Glauber dynamics of the Ising model with mixed couplings in a field on the anisotropic triangular lattice

Every site of the anisotropic triangular lattice (each site has 4 slanted bonds and 2 horizontal bonds) has a spin + or −. A configuration's weight has a factor 4/3 per slanted bond with equal spins, 4/5 per horizontal bond with equal spins and 2 per +. At rate 1 each site is redrawn given the rest. Bound the generator's least nonzero decay rate Δ, for all large periodic systems whose sides are multiples of 6 cells.

All bounds and ranges are rounded outwards (lower limits down, upper ones up). The percentage width comes from the printed bounds.

Dobrushin's bound. A one-site difference between two coupled copies heals at rate 1. It spreads to a neighbour no faster than its influence, the total variation by which it changes that neighbour's law. So Δ ≥ 1 − Σ influence. Throughout, outside neighbours are treated as independent, even if shared or adjacent, which only adds cases. A site's law, as one neighbour (the partner) changes, with one row for each value of its odds:
other neighbours | odds +:− without the partner | P(+) if the partner is +, − | influence (decimals rounded up)
slanted bond (largest only):
slanted ++−, horizontal ++ | 128:75 | 512/737, 32/57 | 0.1334
slanted ++−, horizontal +− | 8:3 | 32/41, 2/3 | 14/123
slanted +−−, horizontal ++ | 24:25 | 32/57, 18/43 | 350/2451
slanted +−−, horizontal +− | 3:2 | 2/3, 9/17 | 7/51
slanted +−−, horizontal −− | 75:32 | 25/33, 225/353 | 0.1202
slanted −−−, horizontal ++ | 27:50 | 18/43, 81/281 | 0.1304
slanted −−−, horizontal +− | 27:32 | 9/17, 81/209 | 504/3553
slanted −−−, horizontal −− | 675:512 | 225/353, 2025/4073 | 0.1403
horizontal bond (largest only):
slanted +++−, horizontal + | 128:45 | 512/737, 32/41 | 0.0858
slanted +++−, horizontal − | 40:9 | 32/41, 50/59 | 162/2419
slanted ++−−, horizontal + | 8:5 | 32/57, 2/3 | 2/19
slanted ++−−, horizontal − | 5:2 | 2/3, 25/33 | 1/11
slanted +−−−, horizontal + | 9:10 | 18/43, 9/17 | 81/731
slanted +−−−, horizontal − | 45:32 | 9/17, 225/353 | 648/6001
slanted −−−−, horizontal + | 81:160 | 81/281, 81/209 | 0.0994
slanted −−−−, horizontal − | 405:512 | 81/209, 2025/4073 | 0.1097
With the largest influences rounded up, 1 − (4·0.1428 + 2·81/731) gives Δ ≥ 0.207.

Pairs. Minus the generator is a sum H of projectors hₓ = 1 − (conditional average over site x), which commute unless adjacent, so H² ≥ H + Σ{h,h′} over bonds. Also {h,h′} ≥ −c(h + h′), with c the two sites' maximal correlation given the rest. The largest distinct values:
bond | their odds without each other | joint weights | c²
slanted | 24:25, 24:25 | [[576,450], [450,625]] | 157500²/(1026·1075·1026·1075) = 0.02039
horizontal | 9:10, 9:10 | [[162,225], [225,200]] | 18225²/(387·425·387·425) = 6561/534361
So the largest c on each bond equals the largest influence, and this gains nothing on Dobrushin.

The coefficient of h may depend on the other sites, which h leaves alone. An exact check shows {h,h′} + ah + a′h′ ≥ 0 with these a, listed by the site's odds without its partner, for partner +, −:
slanted bond: 2048:675 → 0.15, 0.05; 128:27 → 0.14, 0.03; 200:27 → 0.13, 0.01; 128:75 → 0.17, 0.09; 675:512 → 0.18, 0.1; 8:3 → 0.16, 0.06; 25:6 → 0.14, 0.03; 24:25 → 0.19, 0.12; 75:32 → 0.16, 0.07; 27:50 → 0.21, 0.15; 27:32 → 0.19, 0.13; 3:2 → 0.18, 0.1
horizontal bond: 2048:405 → 0.06, 0.13; 640:81 → 0.04, 0.1; 128:45 → 0.07, 0.16; 405:512 → 0.07, 0.15; 40:9 → 0.06, 0.13; 45:32 → 0.08, 0.17; 81:160 → 0.06, 0.13; 8:5 → 0.08, 0.17; 9:10 → 0.07, 0.16; 5:2 → 0.07, 0.16
Over its bonds, a site's a add up, for example, to 0.05 + 3·0.17 + 2·0.07 = 0.7 amid slanted +++−, horizontal ++; 0.03 + 3·0.16 + 0.16 + 0.06 = 0.73 amid slanted +++−, horizontal +−; 2·0.09 + 2·0.19 + 2·0.08 = 0.72 amid slanted ++−−, horizontal ++; 2·0.06 + 2·0.18 + 0.17 + 0.07 = 0.72 amid slanted ++−−, horizontal +−; 2·0.03 + 2·0.16 + 2·0.16 = 0.7 amid slanted ++−−, horizontal −−; 3·0.12 + 0.21 + 2·0.07 = 0.71 amid slanted +−−−, horizontal ++; 0.19 + 3·0.1 + 0.08 + 0.16 = 0.73 amid slanted +−−−, horizontal +−. The largest possible sum is 0.73, so Δ ≥ 0.27.

Clusters. A semidefinite program shares the products in H² among the bonds and the connected sets of k sites, so that each set's Σb{h,h′} + Σah is ≥ 0 for every boundary. Then Δ ≥ 1 − Σa, summed over the sets that contain a site.
k | shapes | boundary cases | Δ ≥ (each a constant) | Δ ≥ (each a depends on the neighbours) | unknowns in the latter | seconds
2 | 2 | 133 | 0.207 | 0.316 | 44 | 0.08
3 | 4 | 2394 | 0.598 | 0.642 | 274 | 5
Without the positive products of non-neighbours, k = 3 gives 0.642.

Upper bound. Δ ≤ ⟨H²⟩/⟨H⟩ for any test function. Take Σεₓuₓ, with u = 1, −1 on +, − and ε having phases in multiples of π/3 whose differences have mean cosine 1/2 on slanted bonds and −1/2 on horizontal bonds (averaging over the pattern's symmetric images gives every such bond that mean). With dₓ = hₓuₓ, the ratio is 1 + 2Σ_bonds Re(ε*ε′)⟨dd′⟩/Σ_sites |ε|²⟨d²⟩. Each average lies between its extremes over all boundary conditions of a surrounding patch:
patch | ⟨d²⟩ | ⟨dd′⟩ slanted | ⟨dd′⟩ horizontal | Δ ≤
10 sites (0.03 s) | 0.662 to 0.867 | −0.105 to −0.072 | 0.0505 to 0.0821 | 0.776
14 sites (0.05 s) | 0.697 to 0.838 | −0.102 to −0.075 | 0.0534 to 0.0734 | 0.758
20 sites (1 s) | 0.74 to 0.792 | −0.0954 to −0.0805 | 0.058 to 0.0704 | 0.724
Per cell, the last is 1 + (−2·0.0805 − 0.058)/(0.792). So 0.642 ≤ Δ ≤ 0.724, a width of 11% of the upper bound.